Bosons with three-body repulsion on the chain of linked triangles at filling 1/2

Each site of the infinite chain of linked triangles (each triangle has a base AA and a tip B, and a link joins each base to the next) holds any number of bosons, n = b†b. An A site (2/3 of all) has 1 tip bond, 1 base bond and 1 link bond, and a B site has 2 tip bonds.
H = −Σ_tip K_ij − 3 Σ_base K_ij − ½ Σ_link K_ij + Σ u_i, with K_ij = b_i†b_j + h.c. and u = 2n(n − 1)(n − 2).
Bound e, the lowest energy per site at mean density ⟨n⟩ = 1/2.

Bounds and percentage ranges are rounded outwards (lower ends down, upper ends up). Gaps and other percentages come from the printed numbers.

Anderson's bound writes H as a sum of overlapping cluster Hamiltonians h, each at least its lowest level. A chemical potential handles the density: replacing u by v = u + 4.5n shifts e by 2.25. Each h conserves N = Σ n, so small N can be diagonalized (levels at or near the minimum are rounded down, to certified floors). For the tail of large N, h is bounded by a sum of one-site floors, since ±K_ij ≤ n_i + n_j.
A tip bond, from A to B, has h = −K₁₂ + (2/9)v₁ + ½v₂. On |0, 2⟩, |1, 1⟩, |2, 0⟩ it is [9/2, −√2, 0; −√2, 13/4, −√2; 0, −√2, 2]. For N = 0…2 the lowest levels are 0, 0.446, 0.892. For whole n the floor is (4/9)n³ − (4/3)n² + (8/9)n ≥ 0 on A and n³ − 3n² + 3.25n ≥ 0 on B, so h ≥ 0 for all N.
A base bond has h = −3K₁₂ + (2/3)(v₁ + v₂). On |1, 1⟩, |2, 0⟩ (symmetrized) it is [6, −6; −6, 6]. For N = 0…2 the lowest levels are 0, −0.0001, −0.0001. For whole n the floor is (4/3)n³ − 4n² + (8/3)n ≥ 0 on each end, so h ≥ 0 for all N.
A link bond has 1/6 times the h of a base bond.
So e ≥ −2.25 + 2/3 × 0 + 1/3 × (−0.0001) + 1/3 × (−0.0001) ≥ −2.251.

For the star of bonds around an A site, let h be 0.56u + 2.13n at the centre, plus 0.5u + 1.82n − K for its tip neighbour, plus 0.27u + 1.37n − 1.5K for its base neighbour, plus 0.17u + 0.14n − 0.25K for its link neighbour. For N = 0…7 the lowest levels are 0, −0.125, −0.2501, −0.2492, −0.095, 0.382, 1.286, 2.691. For whole n the floor is 1.12n³ − 3.36n² + 1.62n ≥ 0.9n − 3.04 on the centre, n³ − 3n² + 2.82n ≥ 0.9n − 0.16 on one tip, 0.54n³ − 1.62n² + 0.95n ≥ 0.9n − 2.06 on one tip and 0.34n³ − 1.02n² + 0.57n ≥ 0.9n − 2.02 on one tip, so h ≥ 0.9N − 7.28, which is at least −0.08 from N = 8 on. The stars add up to H with u replaced by u + 3.64n, so e ≥ −1.82 + 2/3 × (−0.2501) ≥ −1.987.

Trial states bound e from above. The best Gutzwiller product of one-site states that was found has probabilities P(0), P(1), … ≈ 0.490, 0.385, 0.119, 0.006, <0.001, … with |⟨b⟩| = 0.79 on A, and 0.804, 0.178, 0.018, <0.001, … with |⟨b⟩| = 0.46 on B. From its unrounded amplitudes, on-site energy 0.054 and hopping −1.925 give e ≤ −1.871. Products of clusters of 2 and 1 sites, holding all the base bonds, give −1.907. Matrix-product states of bond dimension 2, 4, 8 and 12 give −1.932, −1.941, −1.942 and −1.943.

In the table, a cluster's bonds first have equal weights within a class, each with its share of its ends. Then each u, n and bond gets its own weight. The chemical potential is optimized for every entry. Sectors up to the listed N (lower for a row's smaller clusters) are certified one by one, on symmetric states, which hold the lowest level by Perron–Frobenius. A double star is a bond and every bond that touches it. A star's rim is the bonds among its tips. 'With all neighbours' adds every adjacent site, and all bonds among them. A ball of radius 2 has the sites within two steps of one, and their bonds. Gaps from the reweighted bounds to −1.943 are relative to T = 1.96, the size of the hopping energy in the matrix-product state.
clusters | sites | N ≤ | states in the largest sector | e ≥ (equal) | e ≥ (reweighted) | gap | seconds
bonds | 2, 2, 2 | 24 | 25 | −2.251 | −2.001 | 3.0% | 0.3
triangles + link bonds | 3, 2 | 5 | 12 | −2.014 | −2.001 | 3.0% | 0.08
stars | 4, 3 | 9 | 220 | −2.086 | −1.987 | 2.2% | 0.8
stars with their rims | 4, 3 | 7 | 120 | −1.999 | −1.987 | 2.2% | 0.5
triangles with all neighbours | 5 | 10 | 511 | −1.973 | −1.972 | 1.5% | 0.7
double stars | 4, 5, 6 | 12 | 3108 | −1.981 | −1.969 | 1.3% | 3
bonds with all neighbours | 4, 5, 6 | 12 | 3108 | −1.978 | −1.969 | 1.3% | 3
balls of radius 2 | 7, 5 | 14 | 38760 | −1.968 | −1.959 | 0.82% | 27

Once averaged over the lattice's symmetries, a state has the same ⟨n⟩, ⟨u⟩ and ⟨K⟩ throughout each class, and reweighting exploits that. The optimum of the equally weighted balls of radius 2 has these uncertified averages (leaving out a cluster whose bonds' best weights are nearly 0, where any missing share lies):
part | averages | its best share of the class's u or K
α: 1 A site of degree 3 | ⟨n⟩ = 0.62, ⟨u⟩ = 0.014 | 0.36
β: 1 B site of degree 2 | ⟨n⟩ = 0.17, ⟨u⟩ = 0.0002 | 0.63
γ: 1 A site of degree 3 | ⟨n⟩ = 0.63, ⟨u⟩ = 0.013 | 0.23
δ: 1 A site of degree 3 | ⟨n⟩ = 0.68, ⟨u⟩ = 0.011 | 0.28
ε: 1 A site of degree 1 | ⟨n⟩ = 0.63, ⟨u⟩ = 0.023 | 0.02
ζ: 1 B site of degree 2 | ⟨n⟩ = 0.18, ⟨u⟩ = 0.0002 | 0.36
η: 1 A site of degree 2 | ⟨n⟩ = 0.69, ⟨u⟩ = 0.006 | 0.11
1 tip bond α–β | ⟨K⟩ = 0.64 | 0.45
1 base bond α–γ | ⟨K⟩ = 1.24 | 0.60
1 link bond α–δ | ⟨K⟩ = 1.07 | 0.78
1 tip bond β–γ | ⟨K⟩ = 0.65 | 0.16
1 link bond γ–ε | ⟨K⟩ = 1.21 | 0.22
1 tip bond δ–ζ | ⟨K⟩ = 0.71 | 0.39
1 base bond δ–η | ⟨K⟩ = 1.38 | 0.40
1 tip bond ζ–η | ⟨K⟩ = 0.71 | <0.01
After reweighting, ⟨u⟩ = 0.020 on A sites, ⟨u⟩ = 0.0004 on B sites, ⟨K⟩ = 0.69 on tip bonds, ⟨K⟩ = 1.31 on base bonds and ⟨K⟩ = 1.21 on link bonds. Leaving the weights of n, of u or of the bonds unoptimized gives −1.966, −1.963 or −1.967. With all weights free, also making equivalent sites agree on every P(n) up to n = 4 adds nothing visible. Thus −1.959 ≤ e ≤ −1.943, and the Gutzwiller bound is too high by 3.6% to 4.5% of T.

With the hopping scaled by s, using reweighted double stars:
s | e ≥ | Gutzwiller e ≤ | its largest |⟨b⟩|
1/4 | −0.490 | −0.452 | 0.76
1/2 | −0.981 | −0.918 | 0.77
3/4 | −1.474 | −1.392 | 0.78
5/4 | −2.464 | −2.354 | 0.79
3/2 | −2.960 | −2.840 | 0.79
2 | −3.953 | −3.816 | 0.80
As e is concave in s, the true hopping energy at s = 1 is at least (−3.953 + 1.943)/1 = −2.01 and at most (−1.943 + 0.49)/0.75 < −1.937.